Barta's bound for the XXZ model on a polyhedron of 4 triangles, 8 quadrilaterals and 4 pentagons

For 18 spins 1/2, H = Σ (−SᵢˣSⱼˣ − SᵢʸSⱼʸ + 0.5 SᵢᶻSⱼᶻ) over 32 bonds: the path 1–2–…–18, 1–4, 1–13, 2–7, 2–14, 3–6, 4–12, 5–11, 6–10, 8–15, 8–16, 9–16, 9–17, 11–18, 13–18, 15–17. Bound the lowest energy E with total Sᶻ = 0, and the step from E to the lowest energy with Sᶻ = 1.

Bounds are rounded outwards (lower ones down, upper ones up) unless marked “about”, and the stars' minima are rounded down. Errors and the step's range come from the printed bounds.

Every exchange element is −1/2, though the graph has odd loops, so E ≥ min Hψ/ψ for any ψ > 0 on the 48,620 configurations with 9 spins down. If a counts antiparallel bonds, ψ = 1 has Hψ/ψ = 4 − 0.75a. As a is at most 28 and averages 32×2×9×9/(18×17) = 288/17, −17 ≤ E ≤ −8.705.

Take ψ = tᵃ with t = 1.18. Exchanging an antiparallel bond's spins adds −½t^(the change in a) to the diagonal energy. The worst configuration at 12 of the 22 values of a:
a | configurations | down spins of the worst | Hψ/ψ
28 | 2 | {2,4,6,8,9,11,13,15,17} | −3 − ½(4t⁻¹ + 4t⁻² + 20t⁻⁵) ≥ −10.503
26 | 12 | {2,4,6,8,10,11,13,14,17} | −2.5 − ½(2t + 2t⁻² + 12t⁻³ + 4t⁻⁴ + 6t⁻⁵) ≥ −10.393
24 | 216 | {1,3,6,8,9,11,12,14,17} | −2 − ½(1 + 11t⁻¹ + 4t⁻² + 8t⁻³) ≥ −11.032
22 | 1352 | {3,4,6,8,9,11,13,14,16} | −1.5 − ½(t³ + 2t² + 2t + 2 + 6t⁻¹ + 6t⁻³ + 3t⁻⁵) ≥ −10.918
20 | 3554 | {2,3,5,8,9,11,12,14,17} | −1 − ½(t³ + 8t + 1 + 6t⁻¹ + 4t⁻²) ≥ −11.021
19 | 5744 | {1,2,3,5,8,9,11,13,16} | −0.75 − ½(4t² + 7t + 8t⁻¹) ≥ −11.055
18 | 6396 | {2,3,5,8,9,11,12,14,16} | −0.5 − ½(2t³ + 2t² + 8t + 2 + 4t⁻¹) ≥ −10.951
16 | 7350 | {2,4,7…12,14} | −½(t⁴ + 4t³ + 3t² + 5t + 3t⁻¹) ≥ −10.566
14 | 3976 | {2,7…14} | 0.5 − ½(t⁵ + t⁴ + 5t³ + 3t² + 4t) ≥ −10.170
12 | 1232 | {1,2,6…10,13,14} | 1 − ½(2t⁵ + t⁴ + 5t³ + 3t² + t) ≥ −9.044
10 | 264 | {1,2,3,4,8,9,15,16,17} | 1.5 − ½(4t⁵ + 4t³ + 2t) ≥ −7.542
8 | 26 | {1…7,10,14} | 2 − ½(2t⁵ + 4t³ + 2t) ≥ −4.754
The other values of a give at least −10.995, so E ≥ −11.055. Raising t worsens the row a = 19, and lowering it a = 24. Numerically, those values of a hold 16% and 4.9% of the true state's weight.

For comparison, a star of d bonds with Sᶻ = m has its lowest level at −Δ/4 − ½√((d+1)²/4 + (Δ² − 1)m²) if |m| ≤ (d − 1)/2, where Δ = 0.5 is the zz coupling. Its polarized states, at Δd/4, lie higher. H is half the sum of the stars of 3 and 4 bonds around every site, with the minima −0.125 − 4/4 and −0.125 − ½√(2.5² − 0.75×0.5²), so E ≥ ½(−8×1.125 − 10×1.357) = −11.285.

The eigenvector certifies −10.02966 ≤ E ≤ −10.02965. Barta's and Rayleigh's bounds, each optimized, with parameters counted after symmetry and errors relative to that upper end:
  tᵃ (1 parameter, 0.1 s): −11.048 (10%) and −9.881 (1.5%)
  a factor per bond (6 parameters, 0.2 s): −10.923 (8.9%) and −9.888 (1.4%)
  + pairs at distance 2 (17 parameters, 0.6 s): −10.566 (5.3%) and −9.998 (0.32%)
  + all pairs (26 parameters, 0.6 s): −10.399 (3.7%) and −10.016 (0.14%)
Rayleigh's best t is about 1.239, and at its unrounded value Barta's bound is about −11.7.

With 8 spins down, such functions give [−10.274, −9.841]. So by them alone the step lies between −10.274 + 10.016 = −0.258 and −9.841 + 10.399 = 0.558, which doesn't even show its sign. That sector's eigenvector certifies [−9.85890, −9.85889], and the two eigenvectors narrow the difference to [0.17075, 0.17077].